Relaxation rate of a kinetically constrained spin chain

In equilibrium the sites of an infinite chain independently hold 0 or 1, with probabilities 1/4 and 3/4. Site i is redrawn at rate 1 in the surroundings ·11, at rate 2 in the surroundings ·00 and at rate 3 in the surroundings ·10 (the dot is site i), and is frozen otherwise. Bound the generator's gap Δ.

All bounds are rounded outwards (lower ones down, upper ones up). The percentage width comes from the printed bounds, as does the percentage after “at least”, which is rounded down.

Minus the generator is H = Σhᵢ, where hᵢ = g(1 − average over site i), and the rate g depends on the context, which is written with a dot for that site. A site with 11 on its right is always mobile, so that string can spread to free any site, and only constants are invariant.

On 2 free sites (in parentheses) between fixed ones, the nonzero blocks of H are
(00,01,10,11)00: [[12,−6,−6,0], [−2,11,0,−9], [−2,0,8,−6], [0,−3,−2,5]]/4, characteristic polynomial x(x − 2)(2x² − 14x + 23), eigenvalues 0, 2, (7 − √3)/2, (7 + √3)/2
(00,10)01: [[3,−3], [−1,1]]/2, eigenvalues 0, 2
(00,01,10,11)10: [[9,−9,0,0], [−3,6,0,−3], [0,0,9,−9], [0,−1,−3,4]]/4, characteristic polynomial x(x − 3)(4x² − 16x + 9), eigenvalues 0, (4 − √7)/2, 3, (4 + √7)/2
(00,01,10,11)11: [[3,−3,0,0], [−1,4,0,−3], [0,0,3,−3], [0,−1,−1,2]]/4, eigenvalues 0, 1/2, 1, 3/2
(01,11)01: [[9,−9], [−3,3]]/4, eigenvalues 0, 3

On 3 free sites, the slowest blocks of H are
(000,001,010,011,100,101,110,111)10: [[15,−9,0,0,−6,0,0,0], [−3,6,0,−3,0,0,0,0], [0,0,18,−9,0,0,−9,0], [0,−1,−3,7,0,0,0,−3], [−2,0,0,0,11,−9,0,0], [0,0,0,0,−3,6,0,−3], [0,0,−3,0,0,0,12,−9], [0,0,0,−1,0,−1,−3,5]]/4, characteristic polynomial x(x − 3)(4x² − 16x + 9)(2x² − 13x + 9)(4x² − 26x + 33), eigenvalues 0, (4 − √7)/2, (13 − √97)/4, (13 − √37)/4, 3, …
(000,001,010,011,100,101,110,111)11: [[9,−3,0,0,−6,0,0,0], [−1,4,0,−3,0,0,0,0], [0,0,12,−3,0,0,−9,0], [0,−1,−1,5,0,0,0,−3], [−2,0,0,0,5,−3,0,0], [0,0,0,0,−1,4,0,−3], [0,0,−3,0,0,0,6,−3], [0,0,0,−1,0,−1,−1,3]]/4, characteristic polynomial x(2x − 1)(x − 1)(2x − 3)(8x⁴ − 72x³ + 220x² − 261x + 96), eigenvalues 0, 1/2, 0.667, 1, 3/2, …
(001,011,101,111)01: [[9,−9,0,0], [−3,6,0,−3], [0,0,9,−9], [0,−1,−3,4]]/4, characteristic polynomial x(x − 3)(4x² − 16x + 9), eigenvalues 0, (4 − √7)/2, 3, (4 + √7)/2

A short certificate, checked exactly, is M = 0.15{h₁,h₂} + 0.55{h₂,h₃} + 0.3{h₃,h₄} + 0.72{h₁,h₃} + 0.28{h₂,h₄} + {h₁,h₄} + ΣᵢΣ_P aᵢ(P) g(P) Pᵢ ≥ 0, where h = Σg(P) P, with one projector P for each context:
context | g | a₁, a₂, a₃, a₄ | g − Σa
·00 | 2 | 0.9, 0.6, 0.15, 0.01 | 0.34
·10 | 3 | 0.9, 0.4, 1, 0.36 | 0.34
·11 | 1 | 0.1, 0.25, 0.19, 0.12 | 0.34
The anticommutators have total weight 1 at each distance up to 3, as in H², and farther terms commute and have products ≥ 0. So the translates of M add up to at most H² − 0.34H, and Δ ≥ 0.34.

Upper bounds. A test function Σₓe^(ikx)uₓ gives Δ ≤ f/S, its Dirichlet form over its variance, per site. Below, [w] is 1 where the string w occurs and 0 elsewhere. For u = [10] at k = π, f sums probability × rate × |change|² over one direction of each move that contributes: 0(1→0)00 3/256 × 1/2 × 1; 1(1→0)00 9/256 × 1/2 × 4; 1(1→0)10 27/256 × 3/4 × 1; 1(1→0)11 81/256 × 1/4 × 1. S is the Fourier sum of the covariances at all distances, and both come from unrounded values. The best few distinct bounds from each length of string, with k the best multiple of π/2 or π/3 for each u:
u | mean | covariance at distance 0, 1, … | k | S | f | Δ ≤
[0] | 1/4 | 3/16 | 0 | 3/16 | 15/64 | 5/4
[00] | 1/16 | 15/256, 3/256 | 0 | 21/256 | 3/32 | 8/7
[10] | 3/16 | 39/256, −9/256 | π | 57/256 | 15/64 | 20/19
[001] | 3/64 | 183/4096, −9/4096, −9/4096 | 0 | 147/4096 | 21/512 | 8/7
[101] | 9/64 | 495/4096, −81/4096, 27/4096 | π | 711/4096 | 207/1024 | 92/79
[0011] | 9/256 | 0.0339, −81/65536, −81/65536, −81/65536 | π/3 | 2385/65536 | 45/1024 | 64/53
[00111] | 27/1024 | 0.0257, −0.000695, −0.000695, −0.000695, … | π/3 | 14553/524288 | 81/2048 | 768/539
[111111] | 729/4096 | 0.146, 0.102, 0.0684, 0.0434, … | 0 | 0.644 | 1.06 | 1.65
Optimizing u on 2, 3, 7, 9 sites (2, 4, 64, 256 parameters, 0.5 s) gives Δ ≤ 1.0522, 0.788, 0.73002, 0.72987.

Lower bounds. Let εₘ be the least nonzero level of m consecutive terms with the worst fixed boundary. Terms more than 2 apart commute, so their products are ≥ 0, and ‖h‖ ≤ 3. Squaring the block and adding its translates, as Knabe did, then gives Δ ≥ (mεₘ − 2² × 3)/(m − 2), which no length below makes positive. More flexibly, a semidefinite program makes Σᵢⱼhᵢhⱼ/(m − |i − j|) − γΣhᵢ/m + Y⊗1 − 1⊗Y ≥ 0 on the block, where Y acts on the excited states of m − 1 terms, within each class of strings that they connect. Over all translates Y cancels and only distant products are missing, so H² ≥ γH and Δ ≥ γ.
m | largest matrix | εₘ ≥ | that boundary | unknowns in Y | γ | seconds
3 | 8 | 1/2 | …11 | 20 | 0.461 | 0.04
4 | 16 | 1/2 | …11 | 96 | 0.584 | 0.05
5 | 32 | 1/2 | …11 | 416 | 0.719 | 0.1
6 | 64 | 1/2 | …11 | 1728 | 0.7275 | 2
7 | 128 | 0.499999 | …11 | 7040 | 0.72957 | 44
8 | 256 | 0.499999 | …11 | – | not run | 0.1

What mattered at m = 6. Each version of that inequality is limited by a worst block state (uncertified), whose products at distance 0, 1, … add up to about the best γ, in units of its energy. With Y = 0 it has ≈0, ≈0, ≈0, ≈0, 50, 50% of its energy on successive terms, whereas Y forces equal shares.
version | % of its energy in the leading contexts | products by distance | γ
Y = 0 | ·11: 100 | 1.000, −0.600, ≈0, ≈0, ≈0, ≈0 | 0.399
no products beyond distance 2 | ·11: 80, ·10: 12, ·00: 8 | 1.311, −0.397, −0.295 | 0.619
full | ·11: 78, ·10: 12, ·00: 10 | 1.341, −0.346, −0.321, 0.031, 0.021, 0.001 | 0.7275

So 0.72957 ≤ Δ ≤ 0.72987, a width of 0.041% of the upper bound. The level ε₈ ≤ 0.500001, with ≈0, ≈0, ≈0, ≈0, ≈0, ≈0, 50, 50% of its energy on successive terms, lies at least 31% below Δ: the ends put it inside the bulk gap.